Bounds on the spin states of a linear bridge between formally t₂g¹ and t₂g⁵ ions

The cluster has eight orbitals and 10 electrons, with model parameters in eV:
- ion A: orbitals xz, yz and xy at ε = 0, with yz raised by 0.5; U = 6, J = 1
- ligand L: orbitals x and y at ε = −6; U = 4, J = 1.2
- ion B: orbitals xz, yz and xy at ε = −16, with yz raised by 0.5; U = 6, J = 1
Each atom has Σ εᵢnᵢ + U Σ nᵢ↑nᵢ↓, plus Kanamori's (U − 5J/2)nᵢnⱼ − 2J Sᵢ·Sⱼ + J(c†ᵢ↑c†ᵢ↓cⱼ↓cⱼ↑ + h.c.) for each pair of its orbitals. The hopping −t Σσ (c†ᵢσ cⱼσ + h.c.) has t = 0.5 for A(xz)–L(x), A(yz)–L(y), B(xz)–L(x) and B(yz)–L(y).

E(S) is this finite model's lowest energy with total spin S, measured from −51.5 eV, the rounded minimum without hopping. Which spin is lowest, and how much of the Hilbert space does a proof need?

Bounds are rounded outwards (lower ones down, upper ones up, after a tiny safety margin that can shift even round values). Unless stated otherwise, differences and percentages come from the printed numbers.

Write n(s) for an atom with n electrons and spin s. The atomic multiplets used below are
- A: 1(1/2) at 0; 2(1) at 3 and 3.5; 2(0) at 5 and 5.5; 3(3/2) at 9.5; 3(1/2) at 12.5
- L: 2(1) at −11.6; 2(0) at −9.2; 3(1/2) at −12; 4(0) at −12
- B: 4(1) at −40.5; 4(0) at −38.732 and −38.5; 5(1/2) at −39.5 and −39; 6(0) at −35

Sort the states of spin S into classes by the multiplet on each atom. If a state's parts have lengths xₖ, then ⟨H⟩ ≥ Σ fₖxₖ² − 2Σ τₖₗxₖxₗ, where fₖ is class k's atomic energy and τₖₗ, for l < k, is the norm of the hopping between two classes. So this comparison matrix's lowest eigenvalue bounds E(S) from below. H also conserves the parity of the electron count in each of {A(xz), L(x), B(xz)}, {A(yz), L(y), B(yz)}, A(xy) and B(xy), so each parity sector can have its own matrix, and E(S) is at least the least of their bounds. Numerically a lowest state lies in (even, odd, odd, even) for S = 0 and 1. There the matrix has 128 classes for S = 0 and 148 classes for S = 1, of which the table lists the main ones.

class | A L B | f | τ to earlier rows, S = 0 | τ to earlier rows, S = 1 | x² at the bound, S = 1 | true weight
1 | 1(1/2) 4(0) 5(1/2) | 0 | – | – | 0.905 | 0.916
2 | 2(1) 4(0) 4(1) | 2 | – | – | 0.002 | 0.001
3 | 2(1) 3(1/2) 5(1/2) | 3 | 0.612 to 1, 0.500 to 2 | 0.612 to 1, 0.500 to 2 | 0.041 | 0.036
4 | 2(1) 3(1/2) 5(1/2) | 3 − 12 − 39 + 51.5 = 3.5 | 0.500 to 2 | 0.500 to 2 | 0.0002 | 0.00006
5 | 2(1) 3(1/2) 5(1/2) | 3.5 − 12 − 39.5 + 51.5 = 3.5 | 0.612 to 1 | 0.612 to 1 | 0.028 | 0.026
6 | 2(1) 4(0) 4(0) | 4 | no such state | 0.500 to 3, 0.500 to 4 | 0.0007 | 0.0002
7 | 2(1) 4(0) 4(0) | 4.268 | no such state | 0.628 to 5 | 0.0006 | 0.0002
8 | 1(1/2) 3(1/2) 6(0) | 4.5 | 0.500 to 1 | 0.500 to 1 | 0.011 | 0.011
9 | 2(0) 3(1/2) 5(1/2) | 5 | 0.354 to 1 | 0.354 to 1 | 0.005 | 0.004
10 | 2(0) 3(1/2) 5(1/2) | 5.5 | 0.354 to 1 | 0.354 to 1 | 0.004 | 0.004
11 | 2(1) 2(1) 6(0) | 7.9 | 0.500 to 3, 0.500 to 4, 0.612 to 8 | 0.500 to 3, 0.500 to 4, 0.500 to 8 | 0.0004 | 0.0003
12 | 3(3/2) 2(1) 5(1/2) | 9.9 | 0.577 to 3, 0.577 to 5 | 0.577 to 3, 0.577 to 5 | 0.0005 | 0.0004
13 | 2(1) 2(0) 6(0) | 10.3 | no such state | 0.500 to 3, 0.500 to 4, 0.354 to 8 | 0.0002 | 0.00008
14 | 3(1/2) 2(1) 5(1/2) | 12.9 | 0.204 to 3, 0.204 to 5, 0.612 to 9, 0.612 to 10 | 0.408 to 3, 0.408 to 5, 0.612 to 9, 0.612 to 10 | 0.0003 | 0.00006
the rest | … | … | … | … | 0.001 | 0.0004

With their entries unrounded, the whole matrices' lowest eigenvalues are at least −0.32833 and −0.34051. Next, keep all states below a cut in f. Alone they give an upper bound. Keeping their coupling to the rest, whose own block is replaced by floors from its comparison matrix, gives a lower bound. For S = 1 the cuts keep 7, 16, 108, 151 and 448 of 1512 states. The last row is a verified diagonalization, and the others took 29 s in all.

method | E(0) | E(1)
classes by charge alone | ≥ −0.40107 | ≥ −0.39559
classes by multiplet | ≥ −0.40141 | ≥ −0.43299
classes by multiplet and parity | ≥ −0.32833 | ≥ −0.34051
cut at 1 eV | [−0.329, 0.001] | [−0.341, 0.001]
cut at 3 eV | [−0.329, 0.001] | [−0.341, 0.001]
cut at 6 eV | [−0.32787, −0.31248] | [−0.33700, −0.31284]
cut at 10 eV | [−0.32702, −0.31990] | [−0.32786, −0.31936]
cut at 16 eV | [−0.32487, −0.32390] | [−0.32549, −0.32429]
all states | [−0.324853, −0.324852] | [−0.325259, −0.325258]

For S = 1 the multiplet bound in the sector shown misses the last row's upper end by 0.015252 eV, or 4.7% of |E(1)|, which measures the gain from hopping. Making the true state's couplings between classes all negative accounts for 12% of the unrounded slack; that part is interference around loops of classes. Finer classes needn't help: for S = 0 and 1, splitting the charge classes by multiplet lowers the bound. The ground state is a triplet, as the same diagonalization puts the spins not shown at or above 1.574 eV, and the singlet is 0.405 to 0.407 meV higher. Given its upper bound, the rows down to the cut at 16 eV already exclude the other spin shown.

With every hopping scaled, the bound by multiplet and parity and a Lanczos vector give these brackets.

factor | E(0) | E(1) | width/|E(1)|
0.25 | [−0.02094, −0.02091] | [−0.02099, −0.02092] | 0.33%
0.5 | [−0.08339, −0.08315] | [−0.0842, −0.0831] | 1.3%
1.5 | [−0.722, −0.705] | [−0.778, −0.707] | 10%
2 | [−1.245, −1.202] | [−1.402, −1.207] | 16%